Two-electron density-matrix bounds for trans-1,2-disilylethylene (H₃SiCHCHSiH₃) with Si1–H3 at 1.8 Å, (6e, 6o)

The model geometry is C2h, with these bond lengths in Å: Si1–C1, Si2–C2 1.88; C1–C2 1.33; C1–H1, C2–H5 1.09; Si1–H2, Si1–H4, Si2–H7, Si2–H8 1.47; Si1–H3, Si2–H6 1.46. Angles: C2–C1–Si1 126°, H1–C1–Si1 117°, H3–Si1–C1 110°, H2–Si1–C1 109°. Dihedrals: H2–Si1–C1–C2 120°, Si2–C2–C1–Si1 180°, C2–C1–Si1–H3 0°, H5–C2–C1–Si1 0°, H1–C1–Si1–H3 180°. From there Si1–H3 is set to 1.8 Å, the pieces moving rigidly. H is the Coulomb Hamiltonian of 6 electrons in the 6 natural orbitals of a ¹A′ CASSCF/6-31G solution, with 21 inner orbitals (17 a′, 4 a″) kept full. This finite model is defined by its integrals in double precision, and its lower bounds say nothing about the continuum.

Orbitals (Cs labels; main atomic weights):
1 (a′): σ(Si2–C2); C2 2p 41%, Si2 3p 31%
2 (a′): σ(Si1–H3); H3 1s 54%, Si1 3p 37%
3 (a″): π(C1–C2); C 2p 97%
4 (a″): π*(C1–C2); C2 2p 50%, C1 2p 48%
5 (a′): σ*(Si1–H3); H3 1s 45%, Si1 3p 37%
6 (a′): σ*(Si2–C2); Si2 3p 38%, C2 2p 22%, Si2 3s 17%

The determinant Φ with occupations |222000⟩ lies at −658.0401 hartree. E is H's lowest singlet eigenvalue, in millihartree (mEh) from there, and −E will be called the correlation energy. How closely does each positivity condition bound E, and what does it forbid?

Energy bounds are rounded outwards (lower ones down, upper ones up). The gaps and percentages that follow come from the printed numbers, and are rounded down where marked ≥.

⟨H⟩ is linear in the one- and two-electron density matrices (the moments), so its minimum under conditions that every state obeys is a lower bound, here certified in interval arithmetic. The minimizing moments are called the optimum. With annihilators a, occupations n = a†a and their total N, ⟨B†B⟩ ≥ 0 for any linear combination B of monomials aa (D), a†a† (Q) or a†a (G). For aaa (T1) or a†aa (T2), the three-electron terms cancel in ⟨B†B + BB†⟩ ≥ 0. The moments are spin-invariant, and obey the sum rules ⟨X(N − 6)⟩ = ⟨XS_z⟩ = 0 for X = 1 or a†a. So the 6 electrons form 6 singlet and 9 triplet pairs, as do the 6 holes. The 204 distinct moments fill blocks of these sizes.
operators | A′ | A″
D, Q, spin 0 | 13 | 8
D, Q, spin 1 | 7 | 8
G, spin 0 | 20 | 16
G, spin 1 | 20 | 16
T1, spin 1/2 | 36 | 34
T1, spin 3/2 | 8 | 12
T2, spin 1/2 | 112 | 104
T2, spin 3/2 | 44 | 46

H couples Φ by V = 137 mEh to a function with occupations |220200⟩ that lies Δ = 611 above it, so those two alone reach about Δ/2 − √(V² + Δ²/4) = −29. Full CI (95 ¹A′ functions) gives a state Ψ with the leading weights |222000⟩ 0.926, |220200⟩ 0.039, |202020⟩ 0.021, |022002⟩ 0.0074, |121101⟩ 0.0037, |200220⟩ 0.00091 and occupations 1.979, 1.955, 1.915, 0.086, 0.045, 0.020. Ψ proves E ≤ −67.2359 and is numerically exact, so a lower bound's gap to that is its own slack. Among cheaper upper bounds, CISD (31 functions) gives −64.3, CISDT (64 functions) gives −64.4 and CISDTQ (89 functions) gives −67.204.

In the ladder, Pauli caps each spin orbital at one electron. An eigenvalue is the least value of a condition's mean square over B with coefficients of norm 1, and the last column has those below −10⁻⁵ of the next two conditions, at each optimum.
conditions | E ≥ | gap | gap over −E | seconds | eigenvalues
D | −2238 | 2170.7641 | 3229% | 0.08 | Q −2.0, G −6.0
D+Pauli | −1444 | 1376.7641 | 2048% | 0.06 | Q −1.0, G −3.3
DQ | −145.6 | 78.3641 | 117% | 0.08 | G −0.39, T1 −0.22
DG | −70.52 | 3.2841 | 4.9% | 0.1 | Q −0.033, T1 −0.031
DQG | −69.28 | 2.0441 | 3.0% | 0.2 | T1 −0.0028, T2 −0.0051
DQG+T1 | −67.560 | 0.3241 | 0.48% | 0.3 | T2 −0.00099
DQG+T2 | −67.2633 | 0.0274 | 0.041% | 1.1 | –
DQG+T1+T2 | −67.2633 | 0.0274 | 0.041% | 1.3 | –

D alone lets orbital 2 [σ(Si1–H3)] hold 2.92 electrons, and Pauli closes 37% of the D gap.

The D+Pauli optimum violates Q, for example on orbital 2 [σ(Si1–H3)]. For B = a†₂↑a†₂↓, B†B = (1−n₂↑)(1−n₂↓) = 1 − n₂↑ − n₂↓ + n₂↑n₂↓ has the mean 0.022 in Ψ, but −0.971 in that optimum. In all, Q closes 94% of the D+Pauli gap. Imposing this inequality alone gives E ≥ −1044, or 31% of the gain from Q.

The DQ optimum violates G, for example on orbitals 5 [σ*(Si1–H3)] and 6 [σ*(Si2–C2)]. For B = a†₅↑a₆↓, B†B = (1−n₅↑)n₆↓ = n₆↓ − n₅↑n₆↓ has the mean 0.010 in Ψ, but −0.073 in that optimum. In all, G closes 97% of the DQ gap. Imposing this inequality alone gives E ≥ −145.4, or 0.3% of the gain from G. All of G on these 2 orbitals gives E ≥ −145.3, or 0.4% of that gain.

The DG optimum violates Q, for example on orbitals 2 [σ(Si1–H3)], 3 [π(C1–C2)] and 4 [π*(C1–C2)]. Take B₁ = a†₄↑a†₄↓, B₂ = a†₃↑a†₃↓ and B₃ = a†₂↑a†₂↓.
rounded mean of | Ψ | DG
B₁†B₁ = (1−n₄↑)(1−n₄↓) = 1 − n₄↑ − n₄↓ + n₄↑n₄↓ | 0.955 | 0.954
B₂†B₂ = (1−n₃↑)(1−n₃↓) = 1 − n₃↑ − n₃↓ + n₃↑n₃↓ | 0.041 | 0.043
B₃†B₃ = (1−n₂↑)(1−n₂↓) = 1 − n₂↑ − n₂↓ + n₂↑n₂↓ | 0.022 | 0.022
B₁†B₂ = a₄↓a₄↑a†₃↑a†₃↓ = a†₃↑a†₃↓a₄↓a₄↑ | −0.197 | −0.202
B₁†B₃ = a₄↓a₄↑a†₂↑a†₂↓ = a†₂↑a†₂↓a₄↓a₄↑ | 0.000 | 0.003
B₂†B₃ = a₃↓a₃↑a†₂↑a†₂↓ = a†₂↑a†₂↓a₃↓a₃↑ | 0.000 | −0.026
For B = B₁ + 4B₂ + 3B₃, the last column gives ⟨B†B⟩ = 0.954 + 16×0.043 + 9×0.022 − 8×0.202 + 6×0.003 − 24×0.026 = −0.382, against 0.233 in Ψ. In all, Q closes 38% of the DG gap. Imposing this 3×3 block alone gains next to nothing. All of Q on these 3 orbitals gains next to nothing.

The DQG optimum violates T1, for example on orbitals 1 [σ(Si2–C2)], 3 [π(C1–C2)], 4 [π*(C1–C2)] and 6 [σ*(Si2–C2)]. Take B₁ = a₆↓a₆↑a₃↑ and B₂ = a₆↑a₄↓a₁↑ (braces are anticommutators).
rounded mean of | Ψ | DQG
{B₁†, B₁} = n₃↑n₆↑n₆↓ + (1−n₃↑)(1−n₆↑)(1−n₆↓) = 1 − n₃↑ − n₆↑ − n₆↓ + n₃↑n₆↑ + n₃↑n₆↓ + n₆↑n₆↓ | 0.0479 | 0.0488
{B₂†, B₂} = n₁↑n₄↓n₆↑ + (1−n₁↑)(1−n₄↓)(1−n₆↑) | 0.0009 | −0.0002
{B₁†, B₂} = −[n₆↑ + (1−n₆↑)]a†₃↑a†₆↓a₄↓a₁↑ = −a†₃↑a†₆↓a₄↓a₁↑ | 0.0060 | 0.0081
The last column's −0.0002 for B₂ is already impossible, and the cross term makes it worse. For B = B₁ − 4B₂, ⟨B†B + BB†⟩ = 0.0488 − 16×0.0002 − 8×0.0081 = −0.0192, against 0.0143 in Ψ. In all, T1 closes 84% of the DQG gap. Imposing this 2×2 block alone gives E ≥ −69.046, or 14% of the gain from T1. All of T1 on these 4 orbitals gives E ≥ −67.662, or 94% of that gain.

The DQG optimum violates T2, for example on orbitals 1 [σ(Si2–C2)], 3 [π(C1–C2)], 4 [π*(C1–C2)] and 6 [σ*(Si2–C2)]. Take B₁ = a†₄↓a₆↓a₆↑ and B₂ = a†₃↑a₆↑a₁↑.
rounded mean of | Ψ | DQG
{B₁†, B₁} = (1−n₄↓)n₆↑n₆↓ + n₄↓(1−n₆↑)(1−n₆↓) = n₄↓ − n₄↓n₆↑ − n₄↓n₆↓ + n₆↑n₆↓ | 0.0483 | 0.0483
{B₂†, B₂} = n₁↑(1−n₃↑)n₆↑ + (1−n₁↑)n₃↑(1−n₆↑) | 0.0013 | −0.0002
{B₁†, B₂} = −[n₆↑ + (1−n₆↑)]a†₃↑a†₆↓a₄↓a₁↑ = −a†₃↑a†₆↓a₄↓a₁↑ | 0.0060 | 0.0081
The last column's −0.0002 for B₂ is already impossible, and the cross term makes it worse. For B = B₁ − 4B₂, ⟨B†B + BB†⟩ = 0.0483 − 16×0.0002 − 8×0.0081 = −0.0197, against 0.0211 in Ψ. In all, T2 closes 99% of the DQG gap. Imposing this 2×2 block alone gives E ≥ −69.018, or 13% of the gain from T2. All of T2 on these 4 orbitals gives E ≥ −67.612, or 83% of that gain.

T2 closes 92% of the DQG+T1 gap. Its eigenvalue −0.00099 at that optimum belongs to B = 0.50 a†₃↓a₄↓a₃↑ + 0.47 n₄↑a₃↑ − 0.33 n₄↓a₄↑ + 0.29 n₄↓a₃↑ + 0.27 n₃↓a₄↑ + …

The optima's moments, here and above, are uncertified. In this selection, n with no arrow counts both spins.
rounded mean of | Ψ | DQG+T1+T2 | DQG+T1 | DQG | DQ
n₁ | 1.979 | 1.979 | 1.979 | 1.977 | 1.821
n₂ | 1.955 | 1.955 | 1.955 | 1.955 | 1.759
n₃ | 1.915 | 1.915 | 1.914 | 1.911 | 1.789
n₄ | 0.086 | 0.086 | 0.087 | 0.089 | 0.211
n₅ | 0.045 | 0.045 | 0.045 | 0.045 | 0.241
n₆ | 0.020 | 0.020 | 0.020 | 0.023 | 0.179
a†₄↑a†₄↓a₃↓a₃↑ | −0.197 | −0.197 | −0.198 | −0.202 | −0.321
a†₅↑a†₅↓a₂↓a₂↑ | −0.148 | −0.148 | −0.148 | −0.148 | −0.137
a†₆↑a†₆↓a₁↓a₁↑ | −0.089 | −0.089 | −0.089 | −0.097 | −0.157

So −67.2633 ≤ E ≤ −67.2359. CISD provably holds at least 64.3/69.28 ≥ 92.8% of the correlation energy by DQG, and 64.3/67.2633 ≥ 95.5% by DQG+T1+T2.